Ising model on the bcc lattice, with J₁, J₃, W₁, W₂ and h

The infinite bcc lattice consists of the integer points (x, y, z) with all three coordinates even or all odd, with metric R² = x² + y² + z². Each site has a spin σ = ±1, and H = Σ J σᵢσⱼ + Σ W σᵢσⱼσₖ − Σ h σᵢ, counting each pair once, with couplings labelled by symmetry class. W₁ acts on every image of the triangle (0,0,0), (2,0,0), (1,1,1) (12 per site). W₂ acts on every image of the triangle (0,0,0), (2,2,0), (1,1,1) (12 per site).

class | R² | example | pairs per site
1 | 3 | (0,0,0) to (1,1,1) | 4
3 | 8 | (0,0,0) to (2,2,0) | 6

Bound the ground-state energy per site, E₀, for (J₁, J₃, W₁, W₂, h) = (4, −2, 1, −2, 1), (12, 10, 1, −4, 106), (3, 1, −1, 1, 38), (6, −1, 3, 1, 26) and (5, 3, 1, −2, 14).

With spatial averages M = ⟨σ⟩, C = ⟨σᵢσⱼ⟩ and T = ⟨σᵢσⱼσₖ⟩, the energy per site is E = 4J₁C₁ + 6J₃C₃ + 12W₁T₁ + 12W₂T₂ − hM. An inequality that holds in every state of a small cluster can be averaged over all the cluster's symmetry images. That makes it a linear constraint on these moments in any configuration, periodic or not. Below, a, b, c, … are the values on a cluster's sites, in order, and brackets give the classes of their pairs. Each step adds a constraint that the last optimum violates, and minimizes E again. The steps were picked from a wider search, with the final certificate known.

For (4, −2, 1, −2, 1), E = −M + 16C₁ − 12C₃ + 12T₁ − 24T₂. Term by term, E ≥ −65 at the moments (M, C₁, C₃, T₁, T₂) = (1, −1, 1, −1, 1).
On the pair a (0,0,0), b (1,1,1) [in class 1], L₁ = ⟨(1−a)(1−b)⟩ = 1 − 2M + C₁ ≥ 0. It was −2 at the last optimum; now linear programming gives E ≥ −64 at (0, −1, 1, −1, 1).
On the triangle a (0,0,0), b (2,2,0), c (1,1,1) [ab in class 3; abc in T₂], ⟨(1−a)(1+b)(1+c) + (1+a)(1−b)(1+c)⟩ = 2 + 2M − 2C₃ − 2T₂, so L₂ = 1 + M − C₃ − T₂ ≥ 0. It was −1; now E ≥ −52 at (0, −1, 0, −1, 1).
On (0,0,0), (2,2,0), (1,1,1) [ac, bc in class 1; ab in 3; abc in T₂], L₃ = ⟨(1−a)(1−b)(1−c)⟩ = 1 − 3M + 2C₁ + C₃ − T₂ ≥ 0. It was −2; now E ≥ −40 at (0, −1, 1, −1, 0).
On (0,0,0), (2,0,0), (1,1,1), add these lines, whose means follow the arrows:
  a + b → 2M
  ac + bc → 2C₁
  2abc → 2T₁
Over 2³ states the least sum is −2, so L₄ = 1 + M + C₁ + T₁ ≥ 0. It was −1; now E ≥ −113/3 at (1/3, −1/3, 1, −1, 1/3).
On the tetrahedron a (0,0,0), b (2,0,0), c (1,−1,1), d (1,1,1), add:
  ac + ad + bc + bd → 4C₁
  2(abc + abd + acd + bcd) → 8T₁
Over 2⁴ states the least sum is −4, so L₅ = 1 + C₁ + 2T₁ ≥ 0. It was −4/3; now E ≥ −33 at (1, 1, 1, −1, 1).
On the rhombus a (1,−1,−1), b (0,0,0), c (2,0,0), d (1,1,1), add:
  −(b + c) → −2M
  −(ab + ac + bd + cd) → −4C₁
  2ad → 2C₃
  2(abc + bcd) → 4T₁
  −(abd + acd) → −2T₂
Over 2⁴ states the least sum is −2, so L₆ = 1 − M − 2C₁ + C₃ + 2T₁ − T₂ ≥ 0. It was −4; now E ≥ −61/2 at (1/2, 0, 1, −1/2, 1/2).
The certificate is E + 61/2 = (9/8)L₁ + 18L₂ + (43/8)L₃ + (43/8)L₅ + (5/8)L₆, in which no term is negative. From above, a search of periodic cells suggests σ = −1 only where x + y + z ≡ 0 mod 4 (4-site cell, D0₃ order). Per cell 8 of 16 and 0 of 24 pairs are antiparallel, which matches the optimum, so E₀ = −61/2.
Relative to the ordering energy (a uniformly random configuration’s energy minus this one’s), 61/2, the gap went 113%, 110%, 70%, 31%, 23%, 8.2%, 0, and dropping one constraint reopens it to 61% (L₂), 31% (L₃), 23% (L₅) or 8.2% (L₆). Dropping just L₁ costs nothing. For general couplings the multipliers are (12W₁ + 36W₂ + 5h − 8J₁ − 48J₃)/8 on L₁, −3J₃ − 6W₂ on L₂, (8J₁ + 24J₃ − 12W₁ − 36W₂ − h)/8 on L₃, (8J₁ + 36W₁ + 12W₂ − h)/8 on L₅ and (12W₁ + h − 8J₁ − 12W₂)/8 on L₆. Varying h alone, the proof holds for −4/5 ≤ h ≤ 44. Above 44 the structure is beaten by σ = +1 everywhere, with moments (1, 1, 1, 1, 1).

For (12, 10, 1, −4, 106), E = −106M + 48C₁ + 60C₃ + 12T₁ − 48T₂. With L₁ to L₆, E ≥ −72 at (0, 1/2, −1, 1, 1).
On (2,0,0), (0,2,0), (0,0,2) [all pairs in class 3], ⟨(a+b+c)²⟩ = 3 + 6C₃ ≥ 1, as the sum is odd, so L₇ = 1 + 3C₃ ≥ 0. It was −2; now E ≥ −178/3 at (1/3, 2/3, −1/3, 1, 1).
On the regular tetrahedron a (0,0,0), b (2,2,0), c (2,0,2), d (0,2,2) [all pairs in class 3], ⟨(a+b+c+d−1)²⟩ = 5 − 8M + 12C₃ ≥ 1, so L₈ = 1 − 2M + 3C₃ ≥ 0. It was −2/3; now E ≥ −56 at (0, 1/6, −1/3, 1/3, 1).
On the centred tetrahedron a (0,0,0), b (2,2,0), c (1,1,1), d (2,0,2), e (0,2,2), add:
  −(a + b + d + e) − 2c → −6M
  ac + bc + cd + ce → 4C₁
  ab + ad + ae + bd + be + de → 6C₃
  −(abc + acd + ace + bcd + bce + cde) → −6T₂
Over 2⁵ states the least sum is −2, so L₉ = 1 − 3M + 2C₁ + 3C₃ − 3T₂ ≥ 0. It was −8/3; now E ≥ −42 at (1, 1, 1/3, 1, 1/3).
On (0,0,0), (2,2,0) [in class 3], L₁₀ = ⟨(1−a)(1−b)⟩ = 1 − 2M + C₃ ≥ 0. It was −2/3; now E ≥ −41 at (1/2, 1/4, 0, 0, 0).
The certificate is E + 41 = 24L₃ + 6L₆ + (7/2)L₈ + 6L₉ + (3/2)L₁₀. Take σ = −1 only at (0,0,0), with periods (1,1,1), (−1,3,−1), (−1,−1,3) (4-site cell). Per cell 6 of 16 and 12 of 24 pairs are antiparallel, which matches the optimum, so E₀ = −41.
Relative to the ordering energy, 41, the gap went 76%, 45%, 37%, 2.4%, 0, and dropping one constraint reopens it to 21% (L₃), 41% (L₆), 5.7% (L₈), 37% (L₉) or 2.4% (L₁₀). The simpler choice of σ = −1 only where x + y + z ≡ 0 mod 3 (3-site cell) has moments (1/3, 0, 1/3, −1/3, 1/3), so the certificate's nonzero terms are L₈ = 4/3 and L₁₀ = 2/3, and it lies (7/2)·(4/3) + (3/2)·(2/3) = 17/3 above the lower bound.

For (3, 1, −1, 1, 38), E = −38M + 12C₁ + 6C₃ − 12T₁ + 12T₂. With L₁ to L₁₀, E ≥ −44 at (1, 1, 1, 1, −1).
On the sites of L₂, ⟨(1−a)(1+b)(1−c) + (1+a)(1−b)(1−c)⟩ = 2 − 2M − 2C₃ + 2T₂, so L₁₁ = 1 − M − C₃ + T₂ ≥ 0. It was −2; now E ≥ −40 at (1/5, −3/5, −1/5, 1, −1).
On the sites of L₄, add:
  −(a + b) → −2M
  ac + bc → 2C₁
  −2abc → −2T₁
Over 2³ states the least sum is −2, so L₁₂ = 1 − M + C₁ − T₁ ≥ 0. It was −4/5; now E ≥ −31 at (1/2, 0, 0, 1/2, −1/2).
On the centred tetrahedron a (0,0,0), b (2,2,0), c (1,1,1), d (2,0,2), e (0,2,2) [ac, bc, cd, ce in 1; ab, ad, ae, bd, be, de in 3], ⟨(a+b+c+d+e−2)²⟩ = 9 − 20M + 8C₁ + 12C₃ ≥ 1, so L₁₃ = 2 − 5M + 2C₁ + 3C₃ ≥ 0. It was −1/2, but (1/2, 1/4, 0, 3/4, −1/2) still reaches −31.
On the sites of L₃, L₁₄ = ⟨(1−a)(1−b)(1+c)⟩ = 1 − M − 2C₁ + C₃ + T₂ ≥ 0. It was −1/2; now E ≥ −152/5 at (1/5, −1/5, −1/5, 3/5, −1).
On a (0,0,0), b (2,0,0), c (0,2,0), d (1,1,1), e (0,0,2), add:
  −d − 2(a + b + c + e) → −9M
  4ad → 4C₁
  bc + be + ce → 3C₃
  −2(abd + acd + ade) → −6T₁
  bcd + bde + cde → 3T₂
Over 2⁵ states the least sum is −5, so L₁₅ = 5 − 9M + 4C₁ + 3C₃ − 6T₁ + 3T₂ ≥ 0. It was −24/5; now E ≥ −112/5 at (3/5, 1/5, 1/5, 1/15, −1/5).
The certificate is E + 112/5 = 4L₁ + (24/5)L₁₁ + (6/5)L₁₃ + (6/5)L₁₄ + 2L₁₅. Take σ = −1 only where 2x + z ≡ 0 mod 5 (5-site cell). Per cell 8 of 20 and 12 of 30 pairs are antiparallel, which matches the optimum, so E₀ = −112/5.
Relative to the ordering energy, 112/5, the gap went 96%, 79%, 38%, 38%, 36%, 0, and dropping one constraint reopens it to 21% (L₁₁), 2.7% (L₁₃) or 36% (L₁₅). Dropping just L₁ or L₁₄ costs nothing. As C₁ = 1/5 − L₁ + (3/5)L₁₁ + (2/5)L₁₃ − (3/5)L₁₄, any configuration within ε of E₀ has 1/5 − (1/2)ε ≤ C₁ ≤ 1/5 + (1/3)ε.

For (6, −1, 3, 1, 26), E = −26M + 24C₁ − 6C₃ + 36T₁ + 12T₂. With L₁ to L₁₅, E ≥ −36 at (1/2, 0, 1/6, −1/2, −1/3).
On the octahedron a (1,1,−1), b (0,0,0), c (2,0,0), d (0,2,0), e (2,2,0), f (1,1,1), add:
  −(b + c + d + e) → −4M
  ab + ac + ad + ae + bf + cf + df + ef → 8C₁
  4(be + cd) → 8C₃
  3(abf + acf + adf + aef) + 2(abc + abd + ace + ade + bcf + bdf + cef + def) → 28T₁
Over 2⁶ states the least sum is −8, so L₁₆ = 2 − M + 2C₁ + 2C₃ + 7T₁ ≥ 0. It was −5/3; now E ≥ −35 at (1/10, −4/5, 1/5, −1/10, −7/10).
On the tetrahedron a (2,0,0), b (0,2,0), c (1,1,1), d (0,0,2) [ac, bc, cd in 1; ab, ad, bd in 3], ⟨(a+b+c+d−1)²⟩ = 5 − 8M + 6C₁ + 6C₃ ≥ 1, so L₁₇ = 2 − 4M + 3C₁ + 3C₃ ≥ 0. It was −1/5; now E ≥ −139/4 at (1/8, −3/4, 1/4, −1/8, −5/8).
On (0,0,0), (2,2,0), (1,1,1) [ac, bc in 1; ab in 3], (a+b+c)² ≥ 1 gives L₁₈ = 1 + 2C₁ + C₃ ≥ 0. It was −1/4; now E ≥ −103/3 at (1/6, −2/3, 1/3, −1/6, −1/2).
On the sites of L₆, add:
  b + c → 2M
  ab + ac + bd + cd → 4C₁
  2ad → 2C₃
  2(abc + bcd) → 4T₁
  abd + acd → 2T₂
Over 2⁴ states the least sum is −2, so L₁₉ = 1 + M + 2C₁ + C₃ + 2T₁ + T₂ ≥ 0. It was −2/3; now E ≥ −67/2 at (1/4, −1/2, 1/2, −1/4, −1/4).
The certificate is E + 67/2 = (59/8)L₁ + (85/8)L₅ + (43/4)L₁₁ + (7/4)L₁₆ + (5/4)L₁₉. Take σ = −1 only at (0,0,0), (0,2,0), (0,0,2), with periods (2,2,2), (2,−2,2), (−2,2,2) (8-site cell). Per cell 24 of 32 and 12 of 48 pairs are antiparallel, which matches the optimum, so E₀ = −67/2.
Relative to the ordering energy, 67/2, the gap went 7.5%, 4.5%, 3.7%, 2.5%, 0, and dropping one constraint reopens it to 14% (L₅), 46% (L₁₁), 7.5% (L₁₆) or 2.5% (L₁₉). Dropping just L₁ costs nothing. As C₃ = 1/2 + (1/8)L₁ − (9/8)L₅ − (1/4)L₁₁ + (1/4)L₁₆ + (1/4)L₁₉, any configuration within ε of E₀ has 1/2 − (9/85)ε ≤ C₃ ≤ 1/2 + (1/5)ε.

For (5, 3, 1, −2, 14), E = −14M + 20C₁ + 18C₃ + 12T₁ − 24T₂. With L₁ to L₁₉, E ≥ −17 at (−1/4, −1/2, 1/4, −1/4, 1/2).
On a (1,1,−1), b (0,0,0), c (2,0,0), d (0,2,0), e (1,1,1), add:
  −(a + e) − 2(c + d) → −6M
  2(ac + ad + ce + de) → 8C₁
  2cd → 2C₃
  4ae − 2(bc + bd) → 0, in a further class 2, with R² = 4
  abc + abd + bce + bde − 2(ace + ade) → 0
  −5(acd + cde) → −10T₂
Over 2⁵ states the least sum is −6, so L₂₀ = 3 − 3M + 4C₁ + C₃ − 5T₂ ≥ 0. It was −1/2; now E ≥ −84/5 at (−13/35, −13/35, 3/35, −9/35, 19/35).
On a (1,1,−1), b (0,0,0), c (2,0,0), d (0,2,0), e (1,−1,1), f (−1,1,1), g (1,1,1), k (0,0,2), add:
  7(b + g) → 14M
  8bg + 4(ab + be + bf + cg + dg + gk) + 2(ac + ad + ce + df + ek + fk) → 44C₁
  3(ae + af + cd + ck + dk + ef) → 18C₃
  6(abg + bcg + bdg + beg + bfg + bgk) + 3(abc + abd + acg + adg + bce + bdf + bek + bfk + ceg + dfg + egk + fgk) → 72T₁
  −2(acd + ace + adf + cek + dfk + efk) − 3(abe + abf + bef + cdg + cgk + dgk) → −30T₂
Over 2⁸ states the least sum is −26, so L₂₁ = 13 + 7M + 22C₁ + 9C₃ + 36T₁ − 15T₂ ≥ 0. It was −72/5; now E ≥ −12 at (1/13, 1/13, 5/13, −3/13, 9/13).
The certificate is E + 12 = (2/3)L₂ + 5L₉ + (2/3)L₂₀ + (1/3)L₂₁. Take σ = +1 only where z ≡ 0 mod 3 (3-site cell, C11b order). Per cell 8 of 12 and 8 of 18 pairs are antiparallel, and the moments are (−1/3, −1/3, 1/9, 1/9, 5/9), so E₀ = −12.
Relative to the ordering energy, 12, the gap went 42%, 40%, 0, and dropping one constraint reopens it to 4.4% (L₂), 62% (L₉), 6.3% (L₂₀) or 40% (L₂₁). The simpler choice of σ = −1 only where x ≡ 0 mod 2 (2-site cell, B2 order) has moments (0, −1, 1, 0, 0), so the certificate's nonzero term is L₉ = 2, and it lies 5·2 = 10 above the lower bound.

The searches whose results were kept took 3 s.